Zero-range trimers of one atom each of ¹⁷⁴Yb, ¹³³Cs and ⁷Li

One atom each of ¹⁷⁴Yb, ¹³³Cs and ⁷Li are at rest in the continuum, with orbital angular momentum L = 0. Units are such that ħ²/2m = 7/174, 1/19 and 1. The ¹⁷⁴Yb–⁷Li and ¹³³Cs–⁷Li pairs alone have zero-range s-wave forces, which act only while the third particle's wave number q is below Λ = 1. The scattering length is a₁ = −20, −100, −1000, ∞, 1000, 200 or 10 for the first, with a₂ = ∞. Enclose the trimers' energies E = −B.

Bounds and ranges are rounded outwards (lower ends down, upper ends up), with λ and each entry of Schur's maximum rounded up. Percentage excesses and successive ratios come from the printed bounds.

Counting levels. Below the dimer threshold, the number of levels under −B equals the number of eigenvalues above 1 of the Skorniakov–Ter-Martirosian kernel K(q, q′) on 0 < q < Λ (Birman–Schwinger). With k = ħ²/2m, a pair ij and its spectator l have kinetic energy κp² + νq², where κ = kᵢ + kⱼ and ν = kₗ + kᵢkⱼ/κ, and d(q) is the pair's inverse scattering amplitude. Passing a particle k from a pair κ to a pair κ′ contributes w/(π sin φ) times the Legendre function Q₀(z) = artanh(1/z), where sin φ = k/√(κκ′) and w counts the exchanges:
¹⁷⁴Yb–⁷Li has κ = 181/174 and ν ≈ 0.09131, so d₁(q) = √(0.08777q² + (174/181)B) − 1/a₁;
¹³³Cs–⁷Li has κ = 20/19 and ν ≈ 0.09023, so d₂(q) = √(0.08572q² + (19/20)B) − 1/a₂;
w = 1 and sin φ ≈ 0.9556 give K₁₂ ≈ 0.3331 Q₀[((20/19)q² + (181/174)q′² + B)/(2qq′)]/√(d₁(q) d₂(q′)).
K is symmetric, and its other blocks vanish. These decimals are rounded, and everything is calculated from the unrounded κ, ν and sin φ.

Scale invariance. At B = 1/a = 0 and without the cut-off, each block multiplies q^(is − 1/2) by 2w sinh(φs)/[s sin 2φ cosh(πs/2)], with q measured in units of √κ. At s = 0 these form the matrix [0, 4.5188; 4.5188, 0], whose top eigenvalue is at most λ = 4.519. It falls to 1 at s₀ ∈ [1.95990, 1.95991], so when every a is infinite there is an Efimov tower, with energy ratios tending to exp(2π/s₀) ≈ 24.68. Since Q₀ is positive and falls as B grows, Schur's test rules out levels below −B if d(q) ≥ λq√(ν/κ) for all q < Λ. Take a₁ = ∞. The worst q is Λ, so B ≤ max of κ(λΛ√(ν/κ) + 1/a)² − νΛ², that is of 1.78 and 1.76.

Sharper tests. A trace of K² or K⁴ below 1 also excludes levels. For two-sided bounds, K is interpolated at n Gauss points on each of about 8 panels (more at shallower depths). Analyticity bounds the error in the Hilbert–Schmidt norm by a δ ∝ 3⁻ⁿ, and no eigenvalue moves by more. For the lowest level:
test | B ≥ | B ≤ | its excess over the best lower bound | time
Schur's test | – | 1.78 | 3059% | <0.01 s
tr K² < 1 | – | 0.109 | 93% | 0.1 s
tr K⁴ < 1 | – | 0.0791 | 40% | 0.1 s
n = 7, δ ≈ 0.10 | 0.033 | 0.075 | 33% | 0.3 s
n = 10, δ ≈ 0.0038 | 0.0557 | 0.0570 | 1.2% | 0.2 s
n = 14, δ ≈ 4.6×10⁻⁵ | 0.056344 | 0.056359 | 0.013% | 0.3 s
n = 19, δ ≈ 1.9×10⁻⁷ | 0.05635148 | 0.05635161 | 0.00023% | 0.4 s
At that level K's largest eigenvalues in size are about 1.000, −1.000, 0.191, −0.191 and −0.052; all but the 1 are slack in the traces. As the depth below threshold shrinks, the three highest eigenvalues rise (uncertified; the trace runs over all, unrounded):
depth | first | second | third | tr K²
6 | 0.0129 | 3.7×10⁻⁵ | 1.6×10⁻⁷ | 0.0003321
0.6 | 0.1868 | 0.00950 | 0.00073 | 0.06996
0.06 | 0.9698 | 0.1811 | 0.0488 | 1.952
0.006 | 2.076 | 0.6795 | 0.2794 | 9.749
0.0006 | 2.872 | 1.288 | 0.6363 | 21.01
6×10⁻⁶ | 3.677 | 2.325 | 1.421 | 45.07
6×10⁻⁸ | 4.022 | 3.012 | 2.112 | 69.26

The spectrum, with n = 19 (14 for the last column) and up to five levels. Depths are measured from the threshold.
a₁ | threshold B | depths of the levels | any other is shallower than
−20 | 0 | [0.04721, 0.04722]; [0.0004588, 0.0004589] | 9×10⁻¹¹
−100 | 0 | [0.05440, 0.05441]; [0.001410, 0.001411]; [1.630×10⁻⁵, 1.631×10⁻⁵] | 9×10⁻¹¹
−1000 | 0 | [0.05615, 0.05616]; [0.001744, 0.001745]; [6.339×10⁻⁵, 6.341×10⁻⁵]; [1.493×10⁻⁶, 1.494×10⁻⁶] | 9×10⁻¹¹
∞ | 0 | [0.056351, 0.056352]; [0.0017852, 0.0017853]; [7.1667×10⁻⁵, 7.1672×10⁻⁵]; [2.9030×10⁻⁶, 2.9034×10⁻⁶]; [1.1763×10⁻⁷, 1.1766×10⁻⁷] | –
1000 | 1.040×10⁻⁶ | [0.05654, 0.05655]; [0.001825, 0.001826]; [7.966×10⁻⁵, 7.967×10⁻⁵]; [4.053×10⁻⁶, 4.055×10⁻⁶]; [5.558×10⁻⁸, 5.562×10⁻⁸] | –
200 | 2.601×10⁻⁵ | [0.05732, 0.05733]; [0.001972, 0.001973]; [9.948×10⁻⁵, 9.950×10⁻⁵]; [1.306×10⁻⁶, 1.307×10⁻⁶] | 3×10⁻⁹
10 | 0.01040 | [0.06938, 0.06939]; [0.001102, 0.001104] | 1×10⁻⁶
At a = ∞ successive ratios lie in [31.56, 31.57], [24.90, 24.92], [24.68, 24.69] and [24.67, 24.69], against the limit of about 24.68.